Two electrons on a ring with a barrier

Two electrons (ħ = m = 1) move in the continuum on a ring of circumference 10, with −5 ≤ x ≤ 5, in the potential v(x) = 0.5χ[−0.25, 0.25], where χ is 1 on its interval and 0 elsewhere. They have the softened Coulomb repulsion w(r) = 0.5/√(r² + 0.0625) along the chord r = (10/π)|sin(πΔx/10)|. E is the lowest singlet without flux. What does a flux Φ of half a quantum do?

Bounds, including those on w and one-electron levels, are rounded outwards (lower ones down, upper ones up). Gaps come from the printed numbers.

The lowest one-electron levels are:
Φ | orbital | free wavenumber | energy to first order in v | certified at least
0 | 1 | 0 | 0 + 0.025 | 0.017
0 | 2, 3 | ±(1/5)π | 0.197 + 0.025 ± 0.025 | 0.197, 0.244
0 | 4, 5 | ±(2/5)π | 0.790 + 0.025 ± 0.023 | 0.791, 0.838
½ | 1, 2 | ±(1/10)π | 0.049 + 0.025 ± 0.025 | 0.049, 0.089
Dropping w gives E ≥ 2 × 0.017 = 0.034, and w ≥ w(10/π) ≥ 0.156 raises that to 0.190.

A preliminary trial state gives E ≤ 0.32. Bazley's inequality w ≥ P[P(w + c)⁻¹P]⁻¹P − c holds for any projection P and shift c > 0. If P keeps the orbital products with energy under the cutoff 0.32 + c, all others stay at or above 0.32, and a finite matrix gives the bound. For the orbitals (1,1) alone, ⟨w⟩ ≈ 0.407 would become 1/3.232 − 0.05 ≈ 0.259 at c = 0.05. The cutoff 0.37 keeps (1,1), (1,2) and (1,3), where 1/(w + 0.05) ≈ [[3.232, 0, −0.332], [0, 2.326, 0], [−0.332, 0, 2.495]]. From unrounded entries and orbital energies, H becomes [[0.299, 0, 0.042], [0, 0.595, 0], [0.042, 0, 0.619]], which gives 0.293. The best trial state's main configurations in the first eight orbitals have these uncertified weights.
orbitals | energy | in that matrix's lowest state | in the best trial state
(1,1) | 2 × 0.017 = 0.034 | 0.9837 | 0.8387
(2,2) | 2 × 0.197 = 0.394 | left out | 0.0928
(3,3) | 2 × 0.244 = 0.488 | left out | 0.0461
(1,3) | 0.017 + 0.244 = 0.261 | 0.0163 | 0.0209
(4,4) | 2 × 0.791 = 1.582 | left out | 0.0006
(5,5) | 2 × 0.838 = 1.676 | left out | 0.0005
all others | – | under 0.0005 | 0.0004

Rayleigh–Ritz gives upper bounds, and gaps are relative to w's effect, 0.279.
c | cutoff | states | lower | upper | gap | time
0.05 | 0.37 | 3 | 0.29 | 0.44 | 54% | 30 ms
0.7 | 1.02 | 9 | 0.3097 | 0.3155 | 2.1% | 30 ms
3 | 3.32 | 27 | 0.3122 | 0.3135 | 0.47% | 30 ms
10 | 10.32 | 88 | 0.31270 | 0.31281 | 0.039% | 40 ms
30 | 30.32 | 253 | 0.312744 | 0.312758 | 0.0050% | 90 ms
At the fixed cutoff 10.32, c = 0.5 gives 0.312091, c = 5 gives 0.312620, c = 10 gives 0.312700 and c = 11 gives only the omitted states' 10.32 − 11 = −0.68. Altogether 0.312744 ≤ E ≤ 0.312758.

The same method encloses the other states.
state | bound without w | main orbitals and weight | lower | upper | minus E
lowest triplet at Φ = 0 | 0.214 | (1,2), 99% | 0.407258 | 0.407275 | [0.094500, 0.094531]
lowest singlet at Φ = ½ | 0.098 | (1,1), 55% | 0.389366 | 0.389377 | [0.076608, 0.076633]
lowest triplet at Φ = ½ | 0.138 | (1,2), 99% | 0.332603 | 0.332622 | [0.019845, 0.019878]
The flux raises the ground state by between 0.019845 and 0.019878. The ground state is a singlet at Φ = 0 and a triplet at Φ = ½.

Other repulsions give:
w | ground state at Φ = 0 | at Φ = ½ | shift
0.05/√(r² + 0.0625) | singlet [0.07408, 0.07409] | singlet [0.14438, 0.14439] | [0.07029, 0.07031]
0.125/√(r² + 0.0625) | singlet [0.12461, 0.12463] | triplet [0.18856, 0.18857] | [0.06393, 0.06396]
0.25/√(r² + 0.0625) | singlet [0.19570, 0.19572] | triplet [0.23710, 0.23712] | [0.04138, 0.04142]
0.75/√(r² + 0.0625) | singlet [0.41558, 0.41560] | triplet [0.42637, 0.42639] | [0.01077, 0.01081]